Moment hierarchy for the spin-1/2 Heisenberg model on the pendant-spin trellis lattice, J = (1, 1, 1, 1)

Spins 1/2 sit on the infinite trellis lattice with one extra site hanging from every site. Its 2D cell has four sites (A1, A2, B1, B2), and A1(1,0) is A1 shifted by (1,0) cells. Each cell's seven bonds form four symmetry classes:
class 1, J₁ = 1: A1–A1(1,0), A2–A2(1,0) (making chains)
class 2, J₂ = 1: A1–A2, A1–A2(1,0) (making chains)
class 3, J₃ = 1: A1–A2(0,1) (making dimers)
class 4, J₄ = 1: A1–B2, A2–B1 (to the pendant sites, making dimers)
H = Σ J Sᵢ·Sⱼ counts each bond once, with ħ = 1. Bound the ground-state energy per site, e.

Bounds and proved ranges are rounded outwards (lower ends down, upper ends up). Gaps and percentages come from the printed numbers.

Let c₁, c₂, c₃, c₄ be the means of ⟨S·S⟩ over each class. Then e = 0.5 c₁ + 0.5 c₂ + 0.25 c₃ + 0.5 c₄. Squares give a first bound. Their four-spin terms cancel by S×S = iS, and an unbonded pair is given its extreme S·S.
Let S be A1's spin, and L₁ the sum over A1(1,0), A1(−1,0), L₂ the sum over A2, A2(1,0), L₃ the spin of A2(0,1) and L₄ the spin of B2. For U = −2.04 S − 0.21 L₁ − 0.2 L₂ − 0.22 L₃ − 0.49 L₄ + iS×(0.41 L₁ + 0.37 L₂ + 0.44 L₃ + L₄) and V = 1.02 + S·(0.41 L₁ + 0.37 L₂ + 0.44 L₃ + L₄),
  0 ≤ U†·U + V² = 4.1616 + 3.0257 S·L₁ + 2.7955 S·L₂ + 3.2032 S·L₃ + 6.1392 S·L₄ + 0.170175 L₁² + 0.31155 L₁·L₂ + 0.363 L₁·L₃ + 0.8208 L₁·L₄ + 0.142675 L₂² + 0.3322 L₂·L₃ + 0.751 L₂·L₄ + 0.1936 L₃² + 0.8756 L₃·L₄ + 0.9901 L₄².
On average S·L₁ = 2c₁, S·L₂ = 2c₂, S·L₃ = c₃, S·L₄ = c₄, L₁² ≤ 2, L₁·L₂ ≤ 0.5 + 2c₂, L₁·L₃ ≤ 0.5, L₁·L₄ ≤ 0.5, L₂² = 1.5 + 2c₁, L₂·L₃ ≤ 0.5, L₂·L₄ ≤ 0.5, L₃² = 0.75, L₃·L₄ ≤ 0.25 and L₄² = 0.75, so 6.33675 c₁ + 6.2141 c₂ + 3.2032 c₃ + 6.1392 c₄ ≥ −568953/80000.
Multiplying by 0.0789 gives e ≥ −0.56113 + R, with the remainder R = 0.00004 c₁ + 0.00971 c₂ − 0.00274 c₃ + 0.01562 c₄ (rounded away from zero). Since c₁ ≥ −3/4, c₂ ≥ −3/4, c₃ ≤ 1/4 and c₄ ≥ −3/4, R ≥ −0.01972. So e ≥ −0.5809.

Any state bounds e from above. These repeat a unit along the given cell vectors, perhaps with commuting or disjoint gates on top, so that interval arithmetic can evaluate them on the infinite lattice.
optimized unit | repeated by | e ≤
20 unentangled spins | (3,−1) (2,1) | −0.3272
20 spins with 35 commuting gates exp(−iθSᶻSᶻ), one a bond, in local axes | (3,−1) (2,1) | −0.4439
one 16-site cluster | (2,0) (1,−2) | −0.4424
one 16-site cluster joined by two 4-site gates | (3,−1) (1,1) | −0.4527

The matrix ⟨P†Q⟩ over any list of operators is positive semidefinite in every state. A ground state averaged over symmetries keeps its energy, so entries can be equated under translations and 4 point operations, and many vanish or coincide by spin symmetries and time reversal. Optimizing over the remaining entries, or moments, is a semidefinite program, whose dual certificate is verified in interval arithmetic. Lists are centred on A1 and B1, with 1 included, and reach is the sum of an operator's sites' distances from the centre, in bonds. For example, with A1, A1(1,0), A2 as sites 0 to 2, the matrix's real part, summed over components, includes
P \ Q | S₀ | S₁ | S₂ | iS₀×S₁ | iS₀×S₂
S₀ | 3/4 | c₁ | c₂ | −c₁ | −c₂
S₁ | c₁ | 3/4 | ⟨S₁·S₂⟩ | c₁ | 0
S₂ | c₂ | ⟨S₁·S₂⟩ | 3/4 | 0 | c₂
iS₀×S₁ | −c₁ | c₁ | 0 | 3/8 − (1/2)c₁ | (1/2)⟨S₁·S₂⟩
iS₀×S₂ | −c₂ | 0 | c₂ | (1/2)⟨S₁·S₂⟩ | 3/8 − (1/2)c₂

rung | operators added (how many at each centre) | moments | e ≥ | relative gap to −0.4527 | uncertified c₁, c₂, c₃, c₄ | seconds
1 | Sᵢ to reach 1 (7+2) | 11 | −0.9844 | 117% | −0.66, −0.19, −0.75, −0.75 | <0.1
2 | Sᵢ to reach 3 (47+22) | 107 | −0.9844 | 117% | −0.66, −0.19, −0.75, −0.75 | <0.1
3 | Sᵢ·Sⱼ on bonds to reach 4 (34+9) | 208 | −0.6748 | 49% | −0.37, −0.15, −0.49, −0.58 | <0.1
4 | Sᵢ×Sⱼ on bonds to reach 4 (34+9) | 398 | −0.5028 | 11% | −0.24, −0.11, −0.29, −0.51 | 0.2
5 | rank-2 SᵢSⱼ on bonds to reach 4 (34+9) | 398 | −0.5028 | 11% | −0.24, −0.11, −0.29, −0.51 | 0.2
6 | products of spins two steps apart to reach 2 (81+15) | 1087 | −0.4973 | 9.9% | −0.23, −0.11, −0.27, −0.53 | 0.9
7 | three-spin products to reach 2 (60+0) | 1369 | −0.4961 | 9.6% | −0.22, −0.10, −0.27, −0.53 | 2
8 | Sᵢ to reach 4 (82+47); Sᵢ·Sⱼ on bonds to reach 5 (68+28); Sᵢ×Sⱼ on bonds to reach 6 (77+34); rank-2 SᵢSⱼ on bonds to reach 5 (68+28); products of spins two steps apart to reach 3 (135+15); three-spin products to reach 3 (144+20) | 4479 | −0.4908 | 8.4% | −0.22, −0.10, −0.26, −0.54 | 42
Rank 2 is the symmetric traceless part of the tensor product, and pairs two steps apart get all three products. Three-spin products live on connected triples, as Sᵢ(Sⱼ·Sₖ) and Sᵢ·(Sⱼ×Sₖ). The levels of a two-arm star require c₃ + c₄ ≥ −1, but rungs 1, 2 and 3 have −1.50, −1.50 and −1.07. Rung 4 has −0.80.

Starting from rung 7's −0.4961, each group of operators is either dropped or extended by one shell, and the extensions' gains were used to choose rung 8:
operators | e ≥ if dropped | next reach (how many) | moments | e ≥ if extended
Sᵢ | −0.5065 | 4 (82+47) | 2151 | −0.4945
Sᵢ·Sⱼ on bonds | −0.4963 | 5 (68+28) | 1707 | −0.4960
Sᵢ×Sⱼ on bonds | −0.5042 | 5 (68+28) | 2045 | −0.4934
rank-2 SᵢSⱼ on bonds | −0.4961 | 5 (68+28) | 2383 | −0.4961
products of spins two steps apart | −0.4998 | 3 (135+15) | 1865 | −0.4957
three-spin products | −0.4973 | 3 (144+20) | 1863 | −0.4947
Dropping Sᵢ costs most, 0.0104 or 24% of that rung's gap. Of the extensions that were run, that of Sᵢ×Sⱼ on bonds gains most, 0.0027 or 6.2% of that rung's gap. Adding Sᵢ·Sⱼ on bonds gained 0.3096 at first, but only 0.0002 of that is lost by dropping them now.

Rung 8 raises the −0.5809 worked out above to −0.4908, with a separate certificate that isn't printed. So −0.4908 ≤ e ≤ −0.4527, which is 0.1255 to 0.1636 below the unentangled state's −0.3272. Diagonalizing 20 sites with periods (3,−1) (2,1) gives an uncertified −0.4920, which the lower bound rules out for the infinite lattice. Minimizing and maximizing a mean under rung 7 and e ≤ −0.4527 bounds it too.
symmetry-averaged mean | rung 8, uncertified | best trial state | proved range
c₁ | −0.217 | −0.213 | −0.391 to 0.008
c₂ | −0.098 | −0.051 | −0.258 to 0.032
c₃ | −0.264 | −0.206 | not run
c₄ | −0.535 | −0.539 | −0.709 to −0.293
S·S on A1–A2(1,1) (2 steps) | 0.133 | not run | −0.095 to 0.239
S·S on A1–B1 (2 steps) | 0.076 | not run | −0.068 to 0.176
S·S on A1–B1(1,1) (3 steps) | −0.143 | not run | −0.337 to 0.156
S·S on A1–B1(−1,0) (3 steps) | −0.110 | not run | not run
S·S on A1–B1(2,1) (4 steps) | 0.073 | not run | not run

At other values of J₃, rung 7 and a state with commuting gates, its repeating unit and angles chosen afresh for each row, give these bounds, beside the rung's uncertified means:
J₃ | e ≥ | e ≤ | relative gap | c₁ | c₂ | c₃ | c₄ | S·S on A1–A2(1,1)
0.25 | −0.4609 | −0.4065 | 13% | −0.21 | −0.10 | −0.10 | −0.60 | 0.07
0.5 | −0.4690 | −0.4166 | 13% | −0.22 | −0.11 | −0.16 | −0.58 | 0.10
0.75 | −0.4808 | −0.4291 | 12% | −0.22 | −0.10 | −0.22 | −0.55 | 0.12
1.25 | −0.5146 | −0.4613 | 12% | −0.22 | −0.10 | −0.32 | −0.51 | 0.15
1.5 | −0.5360 | −0.4811 | 11% | −0.22 | −0.10 | −0.36 | −0.48 | 0.15
2 | −0.5865 | −0.5284 | 11% | −0.20 | −0.09 | −0.44 | −0.43 | 0.15